Traces of powers of H for an Ising–XXZ model on a triangle

Each site has a spin ½ with Pauli matrices X, Y, Z, and a string is a product of these. From symmetries and four moments of the spectrum, bound the lowest eigenvalue E₀ of
  (a) H = 2Z₁Z₂ + 2Z₁Z₃ + 2Z₂Z₃ + X₂X₃ + Y₂Y₃
  (b) H = −3Z₁Z₂ − 3Z₁Z₃ − 3Z₂Z₃ + X₁X₂ + Y₁Y₂

Bounds are rounded outwards (lower ones down, upper ones up). Percentages come from the rounded numbers as printed.

(a) Let τ be the trace divided by 8, which picks out the constant term. Then τ(H) = 0 and τ(H²) = 4 + 4 + 4 + 1 + 1 = 14. The commuting pairs give
  2(2Z₁Z₂)(2Z₁Z₃) = 8Z₂Z₃
  2(2Z₁Z₂)(2Z₂Z₃) = 8Z₁Z₃
  2(2Z₁Z₃)(2Z₂Z₃) = 8Z₁Z₂
  2(2Z₂Z₃)(X₂X₃) = −4Y₂Y₃
  2(2Z₂Z₃)(Y₂Y₃) = −4X₂X₃
  2(X₂X₃)(Y₂Y₃) = −2Z₂Z₃
so H² = 14 + 6Z₂Z₃ + 8Z₁Z₃ + 8Z₁Z₂ − 4Y₂Y₃ − 4X₂X₃. Pairing equal strings, τ(H³) = 2·8 + 2·8 + 2·6 − 4 − 4 = 36 and τ(H⁴) = 14² + 6² + 8² + 8² + 4² + 4² = 392.

By Samuelson's inequality, a value taken by a fraction w of a list is within √(variance·(1/w − 1)) of its mean. With w = 1/8, E₀ ≥ −√(14·7) = −7√2 ≥ −9.8995. But Z₁ and X₁X₂X₃ commute with H and anticommute with each other, so every level is at least double. Then w = 1/4 and E₀ ≥ −√42 ≥ −6.4808.

The same inequality holds for the spectrum of (H − 5/2)². For (H − a)², the mean is τ(H²) + a² and the variance is τ(H⁴) − τ(H²)² − 4aτ(H³) + 4a²τ(H²). Here the mean is 14 + 25/4 = 81/4 and the variance is 392 − 196 − 360 + 350 = 186. So (E₀ − 5/2)² ≤ 81/4 + √(186·3) = 81/4 + 3√62, and E₀ ≥ −4.1236.

The best mixed state proportional to (H − b)² has as its energy the lower root of τ(H²)x² − τ(H³)x − τ(H²)². From 14x² − 36x − 196 = 0, E₀ ≤ −2.6706. To do better, take the state (unnormalized, with Z = 1 on ↑):
  |↓↑↓⟩ − |↓↓↑⟩ on sites 1, 2 and 3, with ⟨Z₁Z₂⟩ = ⟨Z₁Z₃⟩ = 0, ⟨X₂X₃⟩ = ⟨Y₂Y₃⟩ = ⟨Z₂Z₃⟩ = −1
This gives ⟨H⟩ = 2·(−1) − 1 − 1 = −4.

Hence −4.1236 ≤ E₀ ≤ −4, a gap of 3.1% of the trial energy's depth below the spectrum's mean (at 0). Numerically (uncertified) E₀ ≈ −4.0000, so the lower bound has all of the slack.

(b) Here τ(H²) = 9 + 9 + 9 + 1 + 1 = 29. The commuting pairs give
  2(−3Z₁Z₂)(−3Z₁Z₃) = 18Z₂Z₃
  2(−3Z₁Z₂)(−3Z₂Z₃) = 18Z₁Z₃
  2(−3Z₁Z₂)(X₁X₂) = 6Y₁Y₂
  2(−3Z₁Z₂)(Y₁Y₂) = 6X₁X₂
  2(−3Z₁Z₃)(−3Z₂Z₃) = 18Z₁Z₂
  2(X₁X₂)(Y₁Y₂) = −2Z₁Z₂
so H² = 29 + 18Z₂Z₃ + 18Z₁Z₃ + 6Y₁Y₂ + 6X₁X₂ + 16Z₁Z₂. Pairing equal strings, τ(H³) = −3·16 − 3·18 − 3·18 + 6 + 6 = −144 and τ(H⁴) = 29² + 18² + 18² + 6² + 6² + 16² = 1817.

With w = 1/8, E₀ ≥ −√(29·7) = −√203 ≥ −14.2479. But Z₃ and X₁X₂X₃ commute with H and anticommute with each other, so every level is at least double. Then w = 1/4 and E₀ ≥ −√87 ≥ −9.3274.

The same inequality holds for the spectrum of (H − 3)². Here the mean is 29 + 9 = 38 and the variance is 1817 − 841 + 1728 + 1044 = 3748. So (E₀ − 3)² ≤ 38 + √(3748·3) = 38 + 2√2811, and E₀ ≥ −9.0016.

From 29x² + 144x − 841 = 0, E₀ ≤ −8.4126. To do better, take the state:
  |↑↑↑⟩ on sites 1, 2 and 3, with ⟨X₁X₂⟩ = ⟨Y₁Y₂⟩ = 0, ⟨Z₁Z₂⟩ = ⟨Z₁Z₃⟩ = ⟨Z₂Z₃⟩ = 1
This gives ⟨H⟩ = −3 − 3 − 3 = −9.

Hence −9.0016 ≤ E₀ ≤ −9, a gap of 0.018% of the trial energy's depth below the spectrum's mean (at 0). Numerically E₀ ≈ −9.00000, so the lower bound has all of the slack.